Extending a lower bound as orbitals are added: one C–H σ bond and one C–O σ bond of methanediol with its C–O3–H7 angle at 180°

Methanediol (CH₄O₂, SMILES OCO, with its heavy atoms numbered from the left), with its C–O3–H7 angle set to 180°. Bond lengths in Å: C–O3 1.39; C–H5 1.10. We keep 4 electrons in 4 delocalized RHF/6-31G orbitals, named by their main parts, and freeze the other 22. Filled in the mean field: 1 = σ(C–O3) + σ(C–H5), 2 = σ(C–O3) − σ(C–H5). Empty: 3 = σ*(C–O3) + σ*(C–H5), 4 = σ*(C–O3) − σ*(C–H5).

Let a_p and b_p remove an up and a down electron from orbital p, and E_pq = a_p†a_q + b_p†b_q. Then H = Σ h_pq E_pq + ½ Σ (pq|rs) (E_pq E_rs − δ_qr E_ps) is defined by these rounded integrals, with h_pq = h_qp and (pq|rs) = (qp|rs) = (rs|pq). Any others are set to zero. That can drop small repulsion integrals, apart from their mean field, which we add to h. With that and the rounding, this H is only a model of the active space. Energies are in millihartree.
h11 = −2382, h22 = −2058, h33 = −1324, h44 = −1343, h12 = 16, h13 = −133, h14 = −23, h23 = 123, h24 = −26, h34 = −100
(11|11) = 631, (11|22) = 478, (11|33) = 508, (11|44) = 545, (22|22) = 571, (22|33) = 556, (22|44) = 498, (33|33) = 606, (33|44) = 510, (44|44) = 598
(12|12) = 120, (13|13) = 86, (14|14) = 80, (23|23) = 103, (24|24) = 85, (34|34) = 76
(11|12) = 67, (11|13) = 27, (11|14) = −38, (11|23) = −81, (11|24) = −23, (11|34) = 91, (22|12) = −82, (22|13) = 31, (22|14) = 20, (22|23) = 2, (22|24) = 18, (22|34) = −34, (33|12) = −79, (33|13) = 59, (33|14) = 37, (33|23) = −3, (33|24) = 3, (33|34) = −15, (44|12) = 25, (44|13) = 43, (44|14) = 2, (44|23) = −70, (44|24) = 52, (44|34) = 46
(12|13) = −36, (12|14) = −55, (12|23) = −44, (12|24) = −21, (12|34) = 74, (13|14) = 51, (13|23) = −43, (13|24) = 54, (13|34) = 6, (14|23) = 29, (14|24) = 38, (14|34) = −31, (23|24) = −37, (23|34) = −55, (24|34) = −13

We have numbered the empty orbitals roughly in order of falling occupation, from a preliminary diagonalization of the whole active space. We begin with orbitals 1 to 3, dropping every term of H that has another, and then bring back orbital 4. H, E₀, the operators and the sums over orbitals always refer to the orbitals kept so far.

E₀ is the lowest energy of this finite-basis H for 4 electrons with total spin 0. ⟨H⟩ is linear in the moments γ_pq = ⟨E_pq⟩ and Γ(pq|rs) = ⟨E_pq E_rs⟩ − δ_qr γ_ps, the spin-free one- and two-electron reduced density matrices (RDMs). As H is real, we can take the state to be real, with γ_pq = γ_qp and Γ(pq|rs) = Γ(rs|pq) = Γ(qp|sr). Minimizing ⟨H⟩ over all values of the moments that meet a chosen set of necessary conditions is a semidefinite program, and gives a lower bound (the variational 2-RDM method, or bootstrap).

Our operators are the excitations E_pq, the triplet excitations M_pq = √6 b_p†a_q, the singlet pairs S_pq = b_q a_p + b_p a_q, the triplet pairs T_pq = √6 a_q a_p, the hole pairs S† and T†, and c_p = √2 a_p and c†. The square roots only clear fractions. Averaging a state over all directions of its spin leaves γ and Γ unchanged, so we always do so, for trial states too. Then γ and Γ determine the averages of our operators' products. Normal ordering gives
⟨E_pq†E_rs⟩ = δ_pr γ_qs + Γ(qp|rs)
⟨M_pq†M_rs⟩ = 3δ_pr γ_qs − Γ(qp|rs) − 2Γ(qs|rp)
⟨S_pq†S_rs⟩ = Γ(pr|qs) + Γ(ps|qr)
⟨T_pq†T_rs⟩ = Γ(pr|qs) − Γ(ps|qr)
For holes, add 2δ_pq w_rs + 2δ_rs w_pq − δ_ps w_rq − δ_rq w_ps to each Γ(pq|rs), where w = δ − γ.

The N-representability conditions that we impose are:
- Sum rules, two for the number of electrons and one for the total spin: Σ γ_pp = 4, Σ_r Γ(pq|rr) = 3γ_pq and Σ_r Γ(pr|rq) = 0.
- Box bounds: 0 ≤ γ_pp ≤ 2, 0 ≤ Γ(pp|qq) ≤ 4, and any other γ is within ±1 and Γ within ±2.
- ⟨A†A⟩ ≥ 0 for each single operator A above.
- The square O†O has ⟨O†O⟩ ≥ 0 for every real combination O of the operators in a chosen basis, so that their moment matrix ⟨A†B⟩ is positive semidefinite. It has a block for each type of operator, and the constant 1 counts as type E. Complete blocks give the P (S, T), Q (S†, T†) and G (E, M) conditions. With only two holes, as at the start, Q alone would already be exact.

This H is small enough to diagonalize, so we do that first. To make a trial state, we take the main kets of the exact lowest state, and optimize and round their amplitudes. This trial state, which we don't normalize, gives an upper bound. In its kets, pq creates the singlet pair a_p†b_q† + a_q†b_p†, and pp creates a_p†b_p†.
ψ = 200|11 22⟩ − 12|11 33⟩ − 7|22 33⟩ − 5|12 33⟩
Its energy is U ≈ −6017.284, and its correlation energy, counted from its first ket, is 11.3. The orbitals hold 2.00, 1.99 and 0.01 electrons. By the gap we mean U minus the lower bound, and by a gain or loss a rise or fall of the lower bound. We also solve with complete blocks beforehand, and use that bound and E₀ to judge our progress and decide when to stop.

We start with an empty basis. The bound is then −8770.

At each step we look for single operators or small groups that would rule out the current minimizer, and shortlist them, mainly by cheap estimates that use ψ. We try each candidate by solving again, and keep the one that raises the bound most per operator. Those that we show or work through are picked afterwards: the winner, and a sample that favours large gains and violations. Choices are made before rounding, and ties or very near ties are broken arbitrarily. Gains, losses and computed bounds follow from the rounded gaps, so a very small gain or loss shows as zero. Moments, matrix entries, weights and other diagnostics are each rounded from unrounded values, so they can disagree in the last digits, or show as zero when small. Numbers are computed in floating point unless they are called proved. Proved bounds are rounded outwards, and the windows between them come from the printed numbers, as do percentages. By the minimizer we mean the optimal moments, taken near their analytic centre if they aren't unique.

The dual solution is a certificate: it writes ⟨H⟩ as the bound plus nonnegative terms, such as weighted squares. A term's slack is its value in ψ, so the slacks add up to the gap and show where the bound, or ψ, falls short. In a tight certificate, an operator's square can therefore have a large weight only if the operator nearly annihilates ψ. A certificate's split into squares isn't unique, so squares that we quote in different places can come from different splits.

Step 1. The gap is 2753. We try 22 candidates, and show 7.
Terms with most slack, taking at most one from each block: 231(2 + Γ(11|12)) has 462; 148(2 − Γ(12|31)) has 296.
(a) The minimizer has Γ(12|22) = 2 (0.00 in ψ; coefficient −164 in ⟨H⟩, counting every term with this moment) and Γ(11|12) = −2 (0.00 in ψ; coefficient 134 in ⟨H⟩). For A = M12, B = M13, C = M22 and D = M11,
⟨A†A⟩ = 3γ22 − 2Γ(11|22) − Γ(12|21) = 0
⟨A†B⟩ = 3γ23 − 2Γ(11|23) − Γ(12|31) = −6, ⟨B†B⟩ = 3γ33 − 2Γ(11|33) − Γ(13|31) = 0
⟨A†C⟩ = −3Γ(12|22) = −6, ⟨B†C⟩ = −2Γ(12|23) − Γ(13|22) = −6, ⟨C†C⟩ = 3γ22 − 3Γ(22|22) = 0
⟨A†D⟩ = 3γ12 − 3Γ(11|12) = 8, ⟨B†D⟩ = 3γ13 − 3Γ(11|13) = 0, ⟨C†D⟩ = −Γ(11|22) − 2Γ(12|21) = 0, ⟨D†D⟩ = 3γ11 − 3Γ(11|11) = 0
So O = A + 0.8B + 0.8C − 0.6D has ⟨O†O⟩ = −36, against less than 0.1 in ψ.
Adding M11, M12, M13 and M22 would constrain Γ(11|12), Γ(12|31), Γ(11|23), Γ(12|22) and 2 more, whose box-bound terms have slack 462 + 296 + 160 + 135 + 160 = 1213. They gain 1568.
(b) The minimizer has Γ(13|33) = −2 (0.00 in ψ; coefficient 118 in ⟨H⟩), Γ(13|23) = 2 (0.05 in ψ; coefficient −86 in ⟨H⟩), Γ(11|23) = 2 (0.00 in ψ; coefficient −162 in ⟨H⟩), Γ(11|22) = 4, Γ(11|33) = 0, Γ(12|21) = −2, Γ(12|31) = 2, Γ(13|31) = 0 and Γ(33|33) = 0. For O = S13 + S33 − 0.9 S12,
⟨O†O⟩ = [Γ(11|33) + Γ(13|31)] + 2Γ(33|33) + 0.81[Γ(11|22) + Γ(12|21)] + 4Γ(13|33) − 1.8[Γ(11|23) + Γ(12|31)] − 3.6Γ(13|23) = 0.00 + 0.00 + 1.62 − 8.00 − 7.20 − 7.20 = −20.78, against 1.5 in ψ.
Adding S12, S13 and S33 would constrain Γ(12|31), Γ(13|23), Γ(11|23) and Γ(13|33), whose box-bound terms have slack 296 + 168 + 160 + 128 = 752. They gain 637.
Gains from other candidates: M11 and M12 → 730; M12, M13 and M22 → 748; M13 and M23 → 294; S11† and S12† → 730; S11†, S12† and S23† → 1034.
We keep M11, M12, M13 and M22. Since M13 puts an electron into the nearly full σ(C–O3) + σ(C–H5), it nearly annihilates ψ, and its square averages to only 0.011 there. The new certificate has M13 in the square of M13 + 0.48 M12 + 0.29 M22 + 0.13 M11, with weight 82, and its cross terms with M13 supply 237 of the coefficient 246 of γ23 in ⟨H⟩.

Step 2. The gap is 1185. We try 22 candidates, and show 11.
(a) The minimizer has Γ(12|12) = −2 (0.00 in ψ; coefficient 120 in ⟨H⟩), γ11 = 2, γ22 = 2, Γ(11|22) = 4 and Γ(12|21) = −2. For O = M12 − M21,
⟨O†O⟩ = [3γ22 − 2Γ(11|22) − Γ(12|21)] + [3γ11 − 2Γ(11|22) − Γ(12|21)] + 6Γ(12|12) = 0.00 + 0.00 − 12.00 = −12.00, against 0.1 in ψ.
Adding M21 would constrain Γ(12|12), Γ(12|13) and γ12, whose box-bound terms have slack 241 + 144 + 28 = 413. It gains 448.
(b) The minimizer has Γ(12|13) = 2 (0.00 in ψ; coefficient −72 in ⟨H⟩) and Γ(13|13) = −2 (−0.07 in ψ; coefficient 86 in ⟨H⟩). For A = S11†, B = S23† and C = S33†,
⟨A†A⟩ = 4 − 4γ11 + 2Γ(11|11) = 0
⟨A†B⟩ = 2Γ(12|13) = 4, ⟨B†B⟩ = 2 − γ22 − γ33 + Γ(22|33) + Γ(23|32) = 0
⟨A†C⟩ = 2Γ(13|13) = −4, ⟨B†C⟩ = −2γ23 + 2Γ(23|33) = 2, ⟨C†C⟩ = 4 − 4γ33 + 2Γ(33|33) = 4
So O = A − 0.9B + 0.6C has ⟨O†O⟩ = −13, against 1.3 in ψ.
Adding S11†, S23† and S33† would constrain Γ(13|13), Γ(12|13) and Γ(23|33), whose box-bound terms have slack 166 + 144 + 20 = 330. They gain 322.
(c) For O = E12 + E21,
⟨O†O⟩ = [γ22 + Γ(12|21)] + [γ11 + Γ(12|21)] + 2Γ(12|12) = 0.00 + 0.00 − 4.00 = −4.00, against 0.02 in ψ.
Adding E12 and E21 would constrain Γ(12|12), whose box-bound term has slack 241. They gain 240.
Gains from other candidates: E12 and E23 → 176; M23 → 260; M31 → 303; S11, S22 and S33 → 378; S12 and S33 → 170; S11† and S22† → 240; S11†, S22† and S33† → 609; S22† and S33† → 200.
We keep M21, which moves an electron from σ(C–O3) + σ(C–H5) to σ(C–O3) − σ(C–H5) and flips its spin. Since M21 puts an electron into the nearly full σ(C–O3) − σ(C–H5), it nearly annihilates ψ, and its square averages to only 0.021 there. The new certificate has M21 in the square of M21 − 0.43 M12 − 0.35 M22 + 0.26 M13 + …, with weight 47, and its cross terms with M21 supply all of the coefficient 120 of Γ(12|12) in ⟨H⟩.

In tables, O combines the new operators, and perhaps some already in the basis, so that its square has a negative average at the minimizer.

Steps 3 to 6, showing only what we keep:
step | gap | add | O | ⟨O†O⟩ | in ψ | gain
3 | 737 | M32 | M13 + 0.6 M32 | −5.0 | 2.0 | 351
4 | 386 | M23 | M23 − 0.6 M32 | −5.1 | 1.7 | 216
5 | 170.4 | M31 | M13 − 0.6 M31 | −5.0 | 1.9 | 169.9
6 | 0.451 | S11†, S22†, S33† | S11† + S22† + 0.1 S33† | −0.024 | 0.0001 | 0.445

With 11 operators added, the gap is 0.006. We stop here, and accept this gap against the 0.006 that complete blocks would leave. We try removing each operator in turn, but drop none.

The sum-of-squares certificate for the conditions that we chose, rounded to rational numbers and verified in exact arithmetic, proves E₀ ≥ −6017.290.

With the trial state, we have proved −6017.290 ≤ E₀ ≤ −6017.283, a window of 0.007, or 0.062% of ψ's correlation energy. Our earlier diagonalization gave E₀ ≈ −6017.289, so the lower bound is off by 0.001 and the upper by 0.006.

Now bring back orbital 4, σ*(C–O3) − σ*(C–H5). That can lower E₀, so the last lower bound need not hold.

As before, we first diagonalize H, solve with complete blocks, and make a trial state:
ψ = 500|11 22⟩ − 30|11 33⟩ − 24|11 44⟩ − 19|22 33⟩ − 18|22 44⟩ + 13|12 34⟩ + 12|11 34⟩ − 12|12 33⟩ − 12|22 34⟩ + 10|12 44⟩ + 4|14 23⟩ + 4|33 44⟩ + 3|14 22⟩
Its energy is U ≈ −6034.684, and its correlation energy, counted from its first ket, is 29. The orbitals hold 1.99, 1.98, 0.02 and 0.01 electrons.

With the basis that we have, the bound is −11915.

No operator in the basis acts on the new orbital yet. So for as long as box bounds account for over 30% of the gap, we try whole classes of operators that do, and keep the class that gains most per operator if it closes at least a fifth of the gap. The gap is 5880.
Slack in each block or other part of the certificate, leaving out any that rounds to zero: box bounds 5861, single operators 10, M 7, S† 2.
The off-diagonal moments that lower the minimizer's energy most, relative to ψ, are Γ(11|34) = −2 (−0.01 in ψ; coefficient 182 in ⟨H⟩), Γ(12|34) = −2 (0.00 in ψ; coefficient 148 in ⟨H⟩) and Γ(12|43) = −2 (−0.01 in ψ; coefficient 148 in ⟨H⟩).
add | gain
E14, E24, E34 | 623
E14, E24, E34, E41, E42, E43, E44 | 2067
E41, E42, E43 | 470
M14, M24, M34 | 4320
M14, M24, M34, M41, M42, M43, M44 | 5828
M41, M42, M43 | 3320
S14, S24, S34, S44 | 1253
S14†, S24†, S34†, S44† | 2469
T14, T24, T34 | 115
T14†, T24†, T34† | 115
We keep M14, M24 and M34.

The gap is 1560.
Slack by part: box bounds 1443, single operators 7, M 104, S† 6.
Terms with most slack: 122(2 + Γ(34|44)) has 244; 103(2 − Γ(11|24)) has 206; 85(2 + Γ(24|24)) has 162.
Off the diagonal, the energy is lowered most by Γ(34|44) = −2 (0.00 in ψ; coefficient 92 in ⟨H⟩), Γ(13|32) = 1.99 (−0.01 in ψ; coefficient −86 in ⟨H⟩), Γ(24|24) = −2 (−0.10 in ψ; coefficient 85 in ⟨H⟩) and Γ(23|34) = 1.47 (0.00 in ψ; coefficient −110 in ⟨H⟩).
add | gain
E14, E24, E34 | 112
E14, E24, E34, E41, E42, E43, E44 | 1437
E41, E42, E43 | 10
M41, M42, M43 | 1145
M41, M42, M43, M44 | 1508
S14, S24, S34, S44 | 698
S14†, S24†, S34†, S44† | 894
T14, T24, T34 | 110
T14†, T24†, T34† | 116
We keep M41, M42 and M43.

The gap is 415.
Terms with most slack: 65(2 + Γ(34|44)) has 130; 58(2 − Γ(13|32)) has 116.
Off the diagonal, the energy is lowered most by Γ(34|44) = −2 (0.00 in ψ; coefficient 92 in ⟨H⟩), Γ(13|32) = 2 (−0.01 in ψ; coefficient −86 in ⟨H⟩) and Γ(14|42) = −2.00 (0.00 in ψ; coefficient 76 in ⟨H⟩).
add | gain
E14, E24, E34 | 111
E14, E24, E34, E41, E42, E43, E44 | 359
E41, E42, E43 | 4
M44 | 363
S14, S24, S34, S44 | 360
S14†, S24†, S34†, S44† | 267
T14, T24, T34 | 114
T14†, T24†, T34† | 114
We keep M44.

If a square averages to −v at the minimizer, forcing it up to zero should raise the bound by about kv²/2, where k is its stiffness. A new operator often gains more than that, since it allows other squares too. One extra solve gives the stiffness of every square: 1/k = gᵀ(∇²Φ)⁻¹g, where g is the gradient of that average with respect to the independent moments, and Φ = −μ Σ log det is the interior-point solver's barrier, summed over the blocks and scalar inequalities, at the central path's point with μ = gap/200. These estimates can be a poor guide, so we leave them out at steps where box bounds account for much of the gap, and out of a step's table, or its set of worked examples, if that has an estimate far above the gap.

Step 1. The gap is 52.4. We try 22 candidates, and show 6.
Slack by part: single operators 2, M 46, S† 4.
Terms with most slack: the square of M14 + 0.48 M24 + 0.39 M13 + 0.24 M12 + … with weight 75 has 16; the square of S11† + 0.93 S22† + 0.24 S33† with weight 34 has 3.8.
Off the diagonal, the energy is lowered most by Γ(13|24) = −0.21 (−0.07 in ψ; coefficient 108 in ⟨H⟩), Γ(13|13) = −0.25 (−0.08 in ψ; coefficient 86 in ⟨H⟩) and Γ(24|24) = −0.27 (−0.10 in ψ; coefficient 85 in ⟨H⟩).
add | lowest eigenvector of the enlarged matrix | eigenvalue −v | eigenvector's square in ψ | k | kv²/2 | gain
E12, E34 | 0.7 E12 + 0.7 E34 | −0.10 | 0.005 | 1300 | 6.5 | 11.1
S14, S23 | 0.7 S23 + 0.7 S14 | −0.051 | 0.0023 | 5800 | 7.5 | 11.6
S23, S24 | 0.7 S23 − 0.7 S24 | −0.033 | 0.0038 | 8800 | 4.8 | 7.2
S44† | 0.7 S22† + 0.7 S11† + 0.2 S44† + 0.2 S33† | −0.12 | 0.090 | 1900 | 14 | 14.8
T13†, T14† | 0.7 T14† + 0.7 T13† | −0.10 | 0.006 | 890 | 4.5 | 8.9
T14†, T23† | 0.7 T14† + 0.7 T23† | −0.16 | 0.002 | 570 | 7.3 | 11.9
We keep S44†.

Step 2. The gap is 37.6. We try 22 candidates, and show 6.
Terms with most slack: the square of M23 − 0.88 M14 + 0.36 M13 + 0.15 M22 + … with weight 100 has 11; the square of S22† + 0.97 S11† + 0.16 S33† + 0.15 S44† with weight 127 has 3.9.
Off the diagonal, the energy is lowered most by Γ(13|24) = −0.20 (−0.07 in ψ; coefficient 108 in ⟨H⟩), Γ(12|43) = −0.09 (−0.01 in ψ; coefficient 148 in ⟨H⟩) and Γ(13|14) = −0.16 (−0.05 in ψ; coefficient 102 in ⟨H⟩).
add | eigenvector | −v | in ψ | k | kv²/2 | gain
S14, S23 | 0.7 S23 + 0.7 S14 | −0.043 | 0.0023 | 8800 | 8.1 | 10.1
S23, S24 | 0.7 S23 − 0.7 S24 | −0.021 | 0.0038 | 14000 | 3.1 | 4.4
S12†, S34† | 0.8 S12† + 0.4 S11† − 0.4 S22† + 0.2 S34† + … | −0.088 | 0.065 | 2300 | 8.9 | 14.2
S34† | 0.7 S22† − 0.7 S11† − 0.2 S34† + … | −0.0076 | 0.047 | 1300 | <0.1 | 0.0
T14, T23 | 0.7 T14 + 0.7 T23 | −0.13 | 0.002 | 790 | 6.7 | 8.1
T14†, T23† | 0.7 T14† + 0.7 T23† | −0.13 | 0.002 | 790 | 6.7 | 8.1
We keep S12† and S34†.

Step 3. The gap is 23.44. We try 22 candidates, and show 5.
Slack by part: box bounds 0.3, single operators 1.6, M 17.3, S† 4.2.
Terms with most slack: the square of M23 + 0.93 M13 − 0.77 M14 + 0.36 M22 + … with weight 65 has 7; the square of S12† + 0.98 S11† + 0.22 S22† + 0.15 S34† + … with weight 174 has 2.9.
Gains from some candidates: E13, E31 and E42 → 2.59; E13 and E42 → 1.79; E24 and E31 → 1.74; S14† → 0.18; T13†, T14† and T24† → 1.02.
A larger group can help where its members can't. So when progress is slow, we may also add many of a block's operators at once, and repeatedly drop those that the certificate needs least. Of the groups along the way that are small enough for one step (never over 14) and keep over 15% of the gain that the pruning starts with, we take the one that gains most per operator. Blocks that are hardly violated or lack fewer than four operators are left out. A dash means that the operators added gain too little to be worth pruning, or that pruning left no such group.
block | lowest eigenvalue if complete | missing operators | gain from all | group left by pruning | its gain | per operator
E | −0.15 | 17 | 21.37 | 1, E12, E13, E22, E23, E24, E31, E32, E33, E34, E42 | 17.49 | 1.59
S | −0.014 | 10 | 1.08 | – | – | –
S† | −0.014 | 4 | 1.03 | – | – | –
T | −0.041 | 6 | 1.05 | – | – | –
T† | −0.041 | 6 | 1.05 | – | – | –
We keep the constant, E12, E13, E22, E23, E24, E31, E32, E33, E34 and E42.

Step 4. The gap is 5.95. We try 22 candidates, and show 13.
Terms with most slack: the square of M23 + 0.96 M43 + 0.6 M44 − 0.56 M34 + … with weight 34 has 2.3; the square of E23 − 0.99 E13 − 0.95 E24 − 0.46 + … with weight 124 has 0.9; the square of S11† + 0.63 S22† + 0.59 S12† + 0.1 S44† + … with weight 169 has 0.5.
(a) The minimizer has γ44 = 0.019 (0.013 in ψ) and γ33 = 0.021 (0.017 in ψ). For A = T13†, B = T14† and C = T24†,
⟨A†A⟩ = 6 − 3γ11 − 3γ33 + Γ(11|33) − Γ(13|31) = 0.002
⟨A†B⟩ = −3γ34 + Γ(11|34) − Γ(13|41) = −0.021, ⟨B†B⟩ = 6 − 3γ11 − 3γ44 + Γ(11|44) − Γ(14|41) = 0.02
⟨A†C⟩ = Γ(12|34) − Γ(14|32) = −0.011, ⟨B†C⟩ = −3γ12 + Γ(12|44) − Γ(14|42) = −0.017, ⟨C†C⟩ = 6 − 3γ22 − 3γ44 + Γ(22|44) − Γ(24|42) = 0.01
So O = A + 0.7B + 0.7C has ⟨O†O⟩ = −0.045, against 0.0040 in ψ.
Adding T13†, T14† and T24† would give the enlarged matrix the lowest eigenvalue −0.021, whose eigenvector's square has stiffness 2900, which suggests a gain of 0.64. They gain 0.69.
(b) The minimizer has Γ(11|34) = −0.019 (−0.011 in ψ; coefficient 182 in ⟨H⟩) and Γ(22|34) = 0.012 (0.007 in ψ; coefficient −68 in ⟨H⟩). For A = E34, B = E11, C = E22 and D = E43,
⟨A†A⟩ = γ44 + Γ(34|43) = 0.016
⟨A†B⟩ = Γ(11|34) = −0.019, ⟨B†B⟩ = γ11 + Γ(11|11) = 3.963
⟨A†C⟩ = Γ(22|34) = 0.012, ⟨B†C⟩ = Γ(11|22) = 3.938, ⟨C†C⟩ = γ22 + Γ(22|22) = 3.953
⟨A†D⟩ = Γ(34|34) = −0.004, ⟨B†D⟩ = Γ(11|34) = −0.019, ⟨C†D⟩ = Γ(22|34) = 0.012, ⟨D†D⟩ = γ33 + Γ(34|43) = 0.018
So O = A + 0.9B − 0.9C + 0.9D has ⟨O†O⟩ = −0.050, against 0.022 in ψ.
Adding E11 and E43 would give eigenvalue −0.017 and stiffness 6200, so we expect 0.90. They gain 2.12, and separately they gain 0.19 and 1.43.
Gains from other candidates: E11 → 0.19; E11, E43 and E44 → 2.12; E11 and E44 → 0.19; E21 → 0.19; E41 → 0.56; E43 → 1.43; S13†, S14† and S24† → 0.94; S14† → 0.02; S23† → 0.09; T13, T23 and T24 → 0.69; T13†, T23† and T24† → 0.74.
We keep E43. The new certificate has E43 in the square of E12 + 0.81 E34 + 0.33 E43 + 1.39 + …, with weight 179, and its cross terms with E43 supply 119 of the coefficient 148 of Γ(12|34) in ⟨H⟩.

With 22 operators added, the gap is 4.52. We stop here to keep the program small. We try removing each operator in turn, but drop none.

The sum-of-squares certificate for the conditions that we chose, rounded to rational numbers and verified in exact arithmetic, proves E₀ ≥ −6039.21. These are some of its main squares:
weight | operator | slack
335 | E23 − 0.36 E13 − 0.32 E24 − 0.3 + … | 0.40
234 | E12 + 0.75 E34 − 0.67 E33 + 1.25 + … | 0.72
164 | S11† + 0.62 S12† + 0.38 S22† + 0.08 S44† + … | 0.24
65 | M14 + 0.5 M24 + 0.46 M13 + 0.34 M44 + … | 0.23
59 | S12† − 0.95 S22† − 0.09 S33† + 0.07 S34† + … | 0.11
To see why S11† and S44† go together, note that S11†|22 44⟩ = S44†|11 22⟩. These kets have amplitudes −18 and 500 in ψ, so they cancel in S11† + 0.036 S44†. Its square averages to 0.010 in ψ, against 0.016 for S11† alone.
Note that S22†|11 33⟩ = S33†|11 22⟩. These kets have amplitudes −30 and 500 in ψ, so they cancel in S22† + 0.06 S33†. Its square averages to 0.014 in ψ, against 0.028 for S22† alone.

With the trial state, we have proved −6039.21 ≤ E₀ ≤ −6034.68, a window of 4.53, or 16% of ψ's correlation energy. Our earlier diagonalization gave E₀ ≈ −6034.78, so the lower bound is off by 4.43 and the upper by 0.10.

Here is a summary, with the gaps that complete blocks would leave, alone and with the T1 and T2 conditions (⟨O†O + OO†⟩ ≥ 0 for every cubic O):
orbitals | operators kept | gap | with P, Q and G | with T1 and T2 too
3 | 11 | 0.006 | 0.006 | 0.006
4 | 33 | 4.52 | 0.921 | 0.098